Quenched free energy of a disordered helix–coil chain

In this Zimm–Bragg model each unit of an infinite polymer is coil or helix. A step adds a unit, with weight u if coil or v if helix, times x unless it is the first unit of a helix. Steps are independently of type A with (u, v) = (1, 3) or B with (u, v) = (3, 1), with probabilities 4/5 and 1/5, and x = 2 throughout. Bound γ = lim ⟨ln Z⟩/N = −βf per step.

Bounds are rounded outwards (lower ones down, upper ones up), as are the least and greatest ratios below. Gaps come from the printed numbers.

The state is the last unit, coil or helix. From the old state (row) to the new (column), the transfer matrices are A = [2 3; 2 6] and B = [6 1; 6 2].

By Jensen, averaging Z itself bounds γ from above: (4/5)A + (1/5)B = [14 13; 14 26]/5 has the characteristic polynomial 25λ² − 200λ + 182 and top eigenvalue (20 + √218)/5 ≈ 6.9530, so γ ≤ 1.9392. Multiplying each type's matrix by some c > 0 only adds ⟨ln c⟩ to γ, but can improve this annealed bound (Morita). Annealing shifts the types' frequencies to 0.819 and 0.181, and c = (8, 9) counters that. It gives [118 105; 118 210]/5, with eigenvalue (164 + √14506)/5 ≈ 56.8882, and subtracting (4/5) ln 8 + (1/5) ln 9 leaves γ ≤ 1.9381. Such weights on runs of 2, 3 and 4 steps give 1.9377103, 1.9377042 and 1.9377041. From below, ln Z is convex in the entries' logarithms, so each entry may be replaced by its geometric mean: [2.4915 2.4082; 2.4915 4.8164] has eigenvalue 6.3653, and γ ≥ 1.8508.

End the product of matrices with the column e = (2, 3), which doesn't change γ. A step M after the k steps W multiplies Z by a weighted mean of the ratios of WMe's components to We's, whatever came earlier. So the mean logarithms of the least and greatest ratio bound γ.
k = 0: Ae = (13, 22): 13/2 to 22/3; Be = (15, 18): 6 to 15/2. So (4/5) ln(13/2) + (1/5) ln 6 ≤ γ ≤ (4/5) ln(22/3) + (1/5) ln(15/2), or 1.855 ≤ γ ≤ 1.997.
k = 1: AAe = (92, 158): 92/13 to 79/11; ABe = (84, 138): 69/11 to 84/13; BAe = (100, 122): 20/3 to 61/9; BBe = (108, 126): 7 to 36/5. So (16/25) ln(92/13) + (4/25) ln(69/11) + (4/25) ln(20/3) + (1/25) ln 7 ≤ γ ≤ (16/25) ln(79/11) + (4/25) ln(84/13) + (4/25) ln(61/9) + (1/25) ln(36/5), or 1.927 ≤ γ ≤ 1.946.
k = 2: AAAe = (658, 1132): 329/46 to 566/79; AABe = (582, 996): 498/79 to 291/46; ABAe = (566, 932): 283/42 to 466/69; ABBe = (594, 972): 162/23 to 99/14; BAAe = (710, 868): 71/10 to 434/61; BABe = (642, 780): 390/61 to 321/50; BBAe = (722, 844): 361/54 to 422/63; BBBe = (774, 900): 50/7 to 43/6. So 1.9364 ≤ γ ≤ 1.9387.
k = 3: AAAAe = (4712, 8108): 7.161 to 7.163; AAABe = (4152, 7140): 6.307 to 6.311; AABAe = (3928, 6724): 6.749 to 6.752; AABBe = (4104, 7020): 585/83 to 684/97; ABAAe = (4024, 6628): 7.109 to 7.112; ABABe = (3624, 5964): 6.399 to 6.403; ABBAe = (3976, 6508): 6.693 to 6.696; ABBBe = (4248, 6948): 193/27 to 236/33; BAAAe = (5080, 6212): 508/71 to 7.157; BAABe = (4488, 5484): 6.317 to 6.322; BABAe = (4328, 5260): 6.741 to 263/39; BABBe = (4536, 5508): 459/65 to 756/107; BBAAe = (5128, 5996): 7.102 to 7.105; BBABe = (4632, 5412): 6.412 to 6.416; BBBAe = (5176, 6020): 6.687 to 301/45; BBBBe = (5544, 6444): 179/25 to 308/43. The unrounded ratios give 1.93754 ≤ γ ≤ 1.93783.

Gaps are relative to the plain annealed bound's excess over the last row's midpoint, 0.0015.
k | sequences | γ ≥ | γ ≤ | gap | time
3 | 16 | 1.93754 | 1.93783 | 19% | <0.01 s
4 | 32 | 1.937684 | 1.937720 | 2.4% | <0.01 s
5 | 64 | 1.9377016 | 1.9377061 | 0.30% | <0.01 s
6 | 128 | 1.93770378 | 1.93770434 | 0.037% | <0.01 s

The periodic chain AABAA = [2968 7332; 5080 12552] grows at 1.9300 per step, below γ. Long pure stretches, with eigenvalues 4 + √10 and 4 + √10, give 1.9688, above γ.